Frustrating spins 1/2 and 1 on an 11-site fragment of the face-centred cubic lattice

Sites 1…10 have spin s = 1/2; site 11 has spin s = 1. H = Σ J Sᵢ·Sⱼ over 24 bonds:
J = 2 on 1–4, 2–4, 3–4, 4–5, 4–6, 4–7, 5–9, 6–10, 7–9, 7–10, 8–9, 8–10
J = 1 on 9–11, 10–11
J = x on 1–2, 1–3, 2–3, 5–6, 5–7, 5–8, 6–7, 6–8, 7–11, 9–10
As x rises from 0, bound the first point x* at which the ground state's total spin changes.

Bounds are rounded outwards (lower ones down, upper ones up), and the intercepts and slopes of the states' lines are rounded up. Percentages come from the printed bounds.

Write H = A + xB. For x ≤ 0, Lieb–Mattis applies to the sublattices {1,2,3,5,6,7,8,11} and {4,9,10}, of spins 7×1/2 + 1 = 9/2 and 3×1/2 = 3/2, so S = 3. Let E be the lowest energy with S = 3, and F that of the other 6 sectors. Certified diagonalization (<0.1 s) gives, at x = 0:
S | multiplets | energy ≥ | slope ⟨B⟩ ≤
0 | 90 | −7.632 | 1.907
1 | 207 | −8.406 | 2.081
2 | 200 | −8.997 | 2.350
3 | 119 | −9.541 | 2.591
4 | 45 | −5.613 | 2.610
5 | 10 | −0.267 | 2.662
6 | 1 | 6.999 | 2.751

Split B into solvable pieces, with S(…) summing spins:
  S₇·S(5,6,11) ≥ −(1/2)×(2 + 1) = −1.5
  0.5 S(1,2,3)² ≥ 0.5×(1/2)×(3/2) = 0.375
  0.5 S(5,6,8)² ≥ 0.5×(1/2)×(3/2) = 0.375
  S₉·S₁₀ ≥ −(1/2)×(1/2 + 1) = −0.75
Subtract the squares' s(s+1) terms, 3×0.75 = 2.25. So B ≥ −1.5 + 0.375 + 0.375 − 0.75 − 2.25 = −3.75. By Weyl, F ≥ −8.997 − 3.75x while E's state at x = 0 gives E ≤ −9.54 + 2.591x, so x* ≥ 0.543/6.341 ≥ 0.0856.

E and F are concave, so they lie above their chords and below their states' lines ⟨A⟩ + x⟨B⟩. The spin holds while one of E's lines is under F's chords, and has changed once one of F's lines is under E's chords. A coarse scan first finds the spin changed at x = 1, so start there.
x = 1: E ≥ −7.051 with line −9.367 + 2.317x, and F ≥ −7.645 (S = 1) with line −6.707 − 0.937x.
  −9.54 + 2.591x minus F's chord is −0.543 at 0 and 0.696 at 1, so x* ≥ 1×0.543/1.239 ≥ 0.43.
  −6.707 − 0.937x minus E's chord is 2.834 at 0 and −0.593 at 1, so x* ≤ 1×2.834/3.427 ≤ 0.83.
x = 0.6: E ≥ −8.015 with line −9.502 + 2.482x, and F ≥ −7.928 (S = 2) with line −8.487 + 0.933x.
  [0, 0.6] is safe: at worst, at 0.6, −8.012 < −7.928.
  −9.502 + 2.482x minus F's chord is −0.0848 at 0.6 and 0.625 at 1, so x* ≥ 0.6 + 0.4×0.0848/0.7098 ≥ 0.647.
  −8.487 + 0.933x minus E's chord is 0.0878 at 0.6 and −0.503 at 1, so x* ≤ 0.6 + 0.4×0.0878/0.5908 ≤ 0.660.
x = 0.665: E ≥ −7.8537 with line −9.4908 + 2.462x, and F ≥ −7.8679 (S = 2) with line −8.4724 + 0.9093x.
  −9.4908 + 2.462x minus F's chord is −0.0856 at 0.6 and 0.01433 at 0.665, so x* ≥ 0.6 + 0.065×0.0856/0.09993 ≥ 0.6556.
  −8.4724 + 0.9093x minus E's chord is 0.08818 at 0.6 and −0.0140155 at 0.665, so x* ≤ 0.6 + 0.065×0.08818/0.1021955 ≤ 0.6561.

So 0.6556 ≤ x* ≤ 0.6561. The width is 0.076% of the lower end, and Weyl's bound reached 13% of that end. To first order in x, S = 1 would cross at (−8.406 + 9.541)/(2.591 − 2.081) ≈ 2.23. Classical spins start to cant near 0.667. Further diagonalization finds a ground state with S = 2 at x = 0.658; S = 1 at x = 1; S = 0 at x = 1.5; S = 1 at x = 2, 3, 5 and 10.